Sharing the kinetic energy among the terms of the potential 0.5r³ + r⁶

In the continuum in three dimensions, H = −∇² + V(r) (ħ = 1, mass ½), with V(r) = 0.5r³ + r⁶. Bound the lowest level E for ℓ = 0, ℓ = 2 and ℓ = 4 by splitting H into two one-term problems. Errors, in brackets, are relative to the kinetic energy.

Bounds are rounded outwards (lower ones down, upper ones up), and the scaled levels ε are rounded down. Errors come from the printed numbers.

Give each term a share x of T = −∇². The lowest level of a sum is at least the sum of the lowest levels, which by scaling are 0.5^(2/5) x^(3/5) ε for 0.5r³ and x^(3/4) ε for r⁶. Each ε is the level for coefficients of unit size. It depends on λ, where the centrifugal term is (λ² − ¼)/r². Validated node counts bound ε from below. The best shares make ⟨T⟩ equal in the pieces' own ground states. Next, λ²/r² can have its own shares y, so that a piece's kinetic part is proportional to x(−d²/dr² − 1/(4r²)) + yλ²/r², and its own λ is λ√(y/x). The best y make the pieces agree on ⟨1/r²⟩ too. Moments are uncertified, as is a piece's slack, which is its energy in the true state minus its lowest level. Errors are measured from the middle of the true level's interval.

For ℓ = 0, λ = 0.5, and the true level has 4.68640 < E < 4.68641, ⟨T⟩ ≈ 3.39 and ⟨1/r²⟩ ≈ 3.91. With ε = 3.45056 and 4.33859, equal shares give 1.725 + 2.580, or E ≥ 4.30 (11%), and ⟨T⟩ ≈ 2.07 and 3.87. Shares 0.146 and 0.854 give 0.82431 + 3.85427, or E ≥ 4.6785 (0.23%), with ⟨T⟩ ≈ 3.39 and 3.38, and ⟨1/r²⟩ ≈ 4.27 and 3.85. With both kinds of share:
term | x | y | own λ | ε | level | ⟨1/r²⟩ | share of slack
0.5r³ | 0.14 | 0.175 | 0.55902 | 3.605 | 0.83979 | 3.91 | 88%
r⁶ | 0.86 | 0.825 | 0.48972 | 4.30062 | 3.84065 | 3.91 | 12%
This sums to E ≥ 4.6804 (0.18%), so y removes 24% of the error. The radial function exp(−½(r/b)²) has ⟨H⟩ ≈ 1.5/b² + 1.12838b³ + 13.125b⁶. At b = 0.653 that is 3.518 + 0.314 + 1.018, so E ≤ 4.85 (4.8%). The radial function exp(−½(r/b)^2.6) has ⟨H⟩ ≈ 2.23058/b² + 0.628973b³ + 3.41934b⁶. At b = 0.81 that is 3.3998 + 0.3343 + 0.9657, so E ≤ 4.700 (0.40%).

For ℓ = 2, λ = 2.5, and the true level has 14.09259 < E < 14.09260, ⟨T⟩ ≈ 10.3 and ⟨1/r²⟩ ≈ 1.08. With ε = 9.14901 and 13.3541, equal shares give 4.57 + 7.94, or E ≥ 12.5 (15%), and ⟨T⟩ ≈ 5.49 and 11.9. Shares 0.104 and 0.896 give 1.7831 + 12.2983, or E ≥ 14.081 (0.11%), with ⟨T⟩ ≈ 10.3 and 10.3, and ⟨1/r²⟩ ≈ 1.14 and 1.08. With both kinds of share:
term | x | y | own λ | ε | level | ⟨1/r²⟩
0.5r³ | 0.083 | 0.116 | 2.9555 | 10.5535 | 1.79652 | 1.08
r⁶ | 0.917 | 0.884 | 2.4546 | 13.1173 | 12.29197 | 1.08
This sums to E ≥ 14.0884 (0.041%), so y removes 64% of the error. The radial function r² exp(−½(r/b)^2.7) has ⟨H⟩ ≈ 6.40561/b² + 1.47313b³ + 12.8216b⁶. At b = 0.788 that is 10.3159 + 0.7208 + 3.0697, so E ≤ 14.107 (0.14%).

For ℓ = 4, λ = 4.5, and the true level has 26.12288 < E < 26.12289, ⟨T⟩ ≈ 19.2 and ⟨1/r²⟩ ≈ 0.731. With ε = 15.5358 and 25.0415, equal shares give 7.77 + 14.89, or E ≥ 22.6 (18%), and ⟨T⟩ ≈ 9.32 and 22.3. Shares 0.0822 and 0.9178 give 2.6293 + 23.4813, or E ≥ 26.110 (0.067%), with ⟨T⟩ ≈ 19.2 and 19.2, and ⟨1/r²⟩ ≈ 0.760 and 0.728. With both kinds of share:
term | x | y | own λ | ε | level | ⟨1/r²⟩
0.5r³ | 0.062 | 0.0892 | 5.3976 | 18.565 | 2.65288 | 0.731
r⁶ | 0.938 | 0.9108 | 4.4343 | 24.621 | 23.46701 | 0.731
This sums to E ≥ 26.1198 (0.016%), so y removes 76% of the error. The radial function r⁴ exp(−½(r/b)^2.7) has ⟨H⟩ ≈ 11.0976/b² + 2.41569b³ + 30.4246b⁶. At b = 0.76 that is 19.2133 + 1.0604 + 5.8628, so E ≤ 26.137 (0.074%).